Contact forces on a line: energy bounds for ABC with masses 6 : 2 : 1

Particles on a continuous line, at zero total momentum, have H = Σpᵢ²/2mᵢ − Σgᵢⱼ δ(xᵢ − xⱼ), with ħ = 1, masses m_A = 6, m_B = 2 and m_C = 1, and couplings g_AC = 4, g_BC = 2 and g_AB = 1, 2 or 5. Bound the bottom E of the spectrum of ABC, and test its stability.

Bounds given as decimals are rounded outwards (lower ones down, upper ones up), and decimal values of ε down. Percentages come from the printed numbers.

Pairs. If the kinetic energy is shared out as Σaᵢⱼpᵢⱼ², with pᵢⱼ conjugate to xᵢ − xⱼ, each attractive pair contributes at least −g²/4a. With μ the reduced mass, the naive a = 1/(4μ) drops the pairs' overall motion, and Hall and Post's a = (mᵢ + mⱼ)/(2μΣm) does not. Their optimized version also mixes spectators' momenta into each pᵢⱼ (particles are numbered alphabetically). Percentages are gaps to the best upper bound, relative to its size.
For g_AB = 1, the attractive pairs AB, AC and BC get a = (1/6, 7/24, 3/8) and E ≥ −3/2 − 96/7 − 8/3 = −751/42 (63%), or a = (8/27, 49/108, 1/4) and E ≥ −27/32 − 432/49 − 4 ≥ −13.67 (24%). With p₁₂ = (p₁ − p₂)/2 + (7/22)p₃, p₁₃ = (p₁ − p₃)/2 + (7/30)p₂ and p₂₃ = (p₂ − p₃)/2 − (7/58)p₁, the shares can be a = (0.1562, 0.5260, 0.3625), rounded down, and E ≥ −11.97 (8.9%).
For g_AB = 2, the attractive pairs AB, AC and BC get a = (1/6, 7/24, 3/8) and E ≥ −6 − 96/7 − 8/3 = −470/21 (57%), or a = (8/27, 49/108, 1/4) and E ≥ −27/8 − 432/49 − 4 ≥ −16.20 (14%). With p₁₂ = (p₁ − p₂)/2 + (2/7)p₃, p₁₃ = (p₁ − p₃)/2 + (2/7)p₂ and p₂₃ = (p₂ − p₃)/2, the shares can be a = (0.2363, 0.4983, 0.2964), rounded down, and E ≥ −15.64 (10%).
For g_AB = 5, the attractive pairs AB, AC and BC get a = (1/6, 7/24, 3/8) and E ≥ −75/2 − 96/7 − 8/3 = −2263/42 (70%), or a = (8/27, 49/108, 1/4) and E ≥ −675/32 − 432/49 − 4 ≥ −33.92 (7.3%). With p₁₂ = (p₁ − p₂)/2 + (9/38)p₃, p₁₃ = (p₁ − p₃)/2 + (43/106)p₂ and p₂₃ = (p₂ − p₃)/2 + (17/62)p₁, the shares can be a = (0.31782, 0.42334, 0.23020), rounded down, and E ≥ −33.46 (5.9%).

Orderings. Cut space into the orderings of the particles, and split each contact's g into shares y and y′ for the two orderings that meet there. In one ordering, give the particles numbers u that step up by y from left to right. Completing the squares |∂ᵢΨ + 2mᵢuᵢΨ|², with Σmu shifted to 0, absorbs those shares and leaves the energy ε = −2[Σmu² − (Σmu)²/Σm], so E ≥ min ε. One choice is y = g/2. Another is Barta's, 2mᵢuᵢ = −∂ᵢ ln ψ for ψ = exp(−Σκᵢⱼ|xᵢ − xⱼ|) with κ = μg, and then ε is ψ's local energy. Mirror images are counted together.
For g_AB = 1, κ = 3/2 (AB), 24/7 (AC) and 4/3 (BC).
ordering | ε for y = g/2 | 2mu from ψ | its ε
ABC | −37/9 | −69/14, 1/6, 100/21 | −1123/84
ACB | −268/9 | −69/14, 44/21, 17/6 | −523/84
BAC | −79/9 | −17/6, −27/14, 100/21 | −1147/84
Halving is limited by ACB, where u = (0, 2, 3) and E ≥ −2[22 − 8²/9] = −268/9 (171%). Barta's choice is limited by BAC, and gives E ≥ −1147/84 (24%).
For g_AB = 2, κ = 3 (AB), 24/7 (AC) and 4/3 (BC).
ordering | ε for y = g/2 | 2mu from ψ | its ε
ABC | −76/9 | −45/7, 5/3, 100/21 | −325/21
ACB | −268/9 | −45/7, 44/21, 13/3 | −31/3
BAC | −12 | −13/3, −3/7, 100/21 | −337/21
Halving is limited by ACB, where u = (0, 2, 3) and E ≥ −2[22 − 8²/9] = −268/9 (110%). Barta's choice is limited by BAC, and gives E ≥ −337/21 (13%).
For g_AB = 5, κ = 15/2 (AB), 24/7 (AC) and 4/3 (BC).
ordering | ε for y = g/2 | 2mu from ψ | its ε
ABC | −301/9 | −153/14, 37/6, 100/21 | −2587/84
ACB | −268/9 | −153/14, 44/21, 53/6 | −2659/84
BAC | −31 | −53/6, 57/14, 100/21 | −2707/84
Halving is limited by ABC, where u = (0, 5/2, 7/2) and E ≥ −2[99/4 − (17/2)²/9] = −301/9 (5.8%). Barta's choice is limited by BAC, and gives E ≥ −2707/84 (2.0%).

Best shares. Maximizing min ε, with y + y′ ≥ g at each contact, is a convex problem, whose solution is rounded here. The last column compares its multipliers with the orderings' probabilities in the best one-term trial state, each rounded so that they add up to 1. For g_AB = 1:
ordering | y | ε | probability
ABC | 0.42, 2.13 | −11.16 | 0.276 / 0.244
ACB | 1.76, −0.13 | −11.23 | 0.281 / 0.336
BAC | 0.58, 2.24 | −11.13 | 0.443 / 0.420
So E ≥ −11.23, and with six decimals in y, E ≥ −11.16 (1.5%, 0.05 s).
For g_AB = 2:
ordering | y | ε | probability
ABC | 0.953, 1.834 | −14.28 | 0.300 / 0.285
ACB | 1.776, 0.166 | −14.28 | 0.258 / 0.291
BAC | 1.047, 2.224 | −14.28 | 0.442 / 0.424
So E ≥ −14.28, and with six decimals in y, E ≥ −14.274 (0.43%, 0.01 s).
For g_AB = 5:
ordering | y | ε | probability
ABC | 2.482, 0.856 | −31.61 | 0.355 / 0.358
ACB | 1.969, 1.144 | −31.60 | 0.195 / 0.195
BAC | 2.518, 2.031 | −31.61 | 0.450 / 0.447
So E ≥ −31.61, and with six decimals in y, E ≥ −31.6041 (0.0044%, 0.02 s).

Upper bounds. The state exp(−Σ c × gap between neighbours) is continuous if each rate c depends only on the two groups that the gap separates, and an ordering then has weight Π1/c, as does its mirror image.
For g_AB = 1, ψ has c = 69/14 (A|BC), 17/6 (B|AC) and 100/21 (C|AB), and the weighted mean of its ε gives E ≤ −10.76. Rates (5.5, 3.2, 4.4) give −10.92, and a sum of six such terms gives −10.99 (1.1 s).
For g_AB = 2, ψ has c = 45/7 (A|BC), 13/3 (B|AC) and 100/21 (C|AB), and the weighted mean of its ε gives E ≤ −14.13. Rates (6.7, 4.5, 4.6) give −14.184, and a sum of six such terms gives −14.213 (0.7 s).
For g_AB = 5, ψ has c = 153/14 (A|BC), 53/6 (B|AC) and 100/21 (C|AB), and the weighted mean of its ε gives E ≤ −31.60. Rates (11, 8.8, 4.8) give −31.6013, and a sum of six such terms gives −31.6027 (0.3 s).

Result. The same method bounds the fragments, whose energies are the break-up thresholds. For g_AB = 1, −11.16 ≤ E ≤ −10.99. The thresholds obey E(AC) ≥ −48/7, E(BC) ≥ −4/3 and E(AB) ≥ −3/4, so ABC is stable by at least 4.1. For g_AB = 2, −14.274 ≤ E ≤ −14.213. The thresholds obey E(AC) ≥ −48/7, E(AB) ≥ −3 and E(BC) ≥ −4/3, so ABC is stable by at least 7.3. For g_AB = 5, −31.6041 ≤ E ≤ −31.6027. The thresholds obey E(AB) ≥ −75/4, E(AC) ≥ −48/7 and E(BC) ≥ −4/3, so ABC is stable by at least 12.